A particle in a convex pentagon

The vertices are A(0, 0), B(6, 1), C(5, 5), D(2, 4) and E(1, 3). Bound the lowest eigenvalue λ of the continuum −∇² with hard walls.

Bounds are rounded outwards (lower ones down, upper ones up), and mean energies are rounded up. Gaps and errors come from the printed bounds.

Each side has a linear function d that vanishes on it, and a point's distance from it is d/|∇d|.

side | function | length | value at (7/2, 5/2) | length/distance
AB | d₁ = 6y − x | √37 | 23/2 | 74/23
BC | d₂ = 25 − 4x − y | √17 | 17/2 | 2
CD | d₃ = x + 10 − 3y | √10 | 6 | 5/3
DE | d₄ = x + 2 − y | √2 | 3 | 2/3
EA | d₅ = 3x − y | √10 | 8 | 5/4

The area is S = 18.5, the perimeter P = 17.945, and the last column adds up to Q = 8.8007. As 13d₁ + 3d₂ + 25d₃ = 325, the inradius is R ≤ 325/(13√37 + 3√17 + 25√10) ≤ 1.907. With j = 2.4048255… the first zero of J₀, the classical inequalities for convex regions give:

name | inequality | bound
Hersch | λ ≥ (π/2R)² | 0.6784
Makai | λ ≥ (πP/4S)² | 0.5803
Faber–Krahn | λ ≥ πj²/S | 0.9820
Pólya–Szegő | λ ≤ j²Q/2S | 1.376
Pólya | λ ≤ (πP/2S)² | 2.322

Next, |∇ψ|² = (∂yψ)² + (∂xψ)². The longest chords in these directions are (25/6)×(0, 1) (between C and (5, 5/6)) and (17/3)×(1, 0) (between B and (1/3, 1)). On a chord t×v, the squared derivative along v costs at least π²/t², so λ ≥ π²(36/625 + 9/289) ≥ 0.8758.

Barta's bound is the infimum of −∇²φ/φ for a positive φ. With φ = d₁ d₂ d₃^0.6 d₄^0.2 d₅^0.7 that ratio is

2.4/d₃² + 0.32/d₄² + 2.1/d₅² + 4/(d₁d₂) + 22.8/(d₁d₃) + 2.8/(d₁d₄) + 12.6/(d₁d₅) + 1.2/(d₂d₃) + 1.2/(d₂d₄) + 15.4/(d₂d₅) − 0.96/(d₃d₄) − 5.04/(d₃d₅) − 1.12/(d₄d₅).

Exact Bernstein coefficients on 12 triangles show it to be at least 0.811. At (3.4, 2.6), where d = (12.2, 8.8, 5.6, 2.8, 7.6), it is 0.8136. This bound is below Faber–Krahn's.

Crouzeix–Raviart elements prove λ₂ ≥ 2.35, so Temple's bound is mean − variance/(2.35 − mean). The trial states are d₁d₂d₃d₄d₅ times a polynomial. The mean energy and variance below belong to the polynomial that is best for Temple, and Rayleigh's upper bound has its own.

degree | terms | mean | variance | Temple | Rayleigh | gap/Rayleigh | time
0 | 1 | 1.619 | 2.31 | no bound | 1.619 | – | 4 ms
1 | 3 | 1.322 | 0.6673 | 0.672 | 1.295 | 48% | 6 ms
2 | 6 | 1.294 | 0.431 | 0.885 | 1.214 | 27% | 7 ms
4 | 15 | 1.3891 | 0.384 | 0.989 | 1.169 | 15% | 10 ms
6 | 28 | 1.439 | 0.365 | 1.038 | 1.155 | 10% | 20 ms
8 | 45 | 1.456 | 0.353 | 1.061 | 1.1505 | 7.8% | 40 ms

Lehmann–Goerisch with 676 quintic finite-element functions gives 1.147249 ≤ λ ≤ 1.147251. Measured from the latter, Temple's error at degree 8 is about 27 times Rayleigh's. At E, with 153.4°, ψ grows as r^1.17, but these polynomials as r².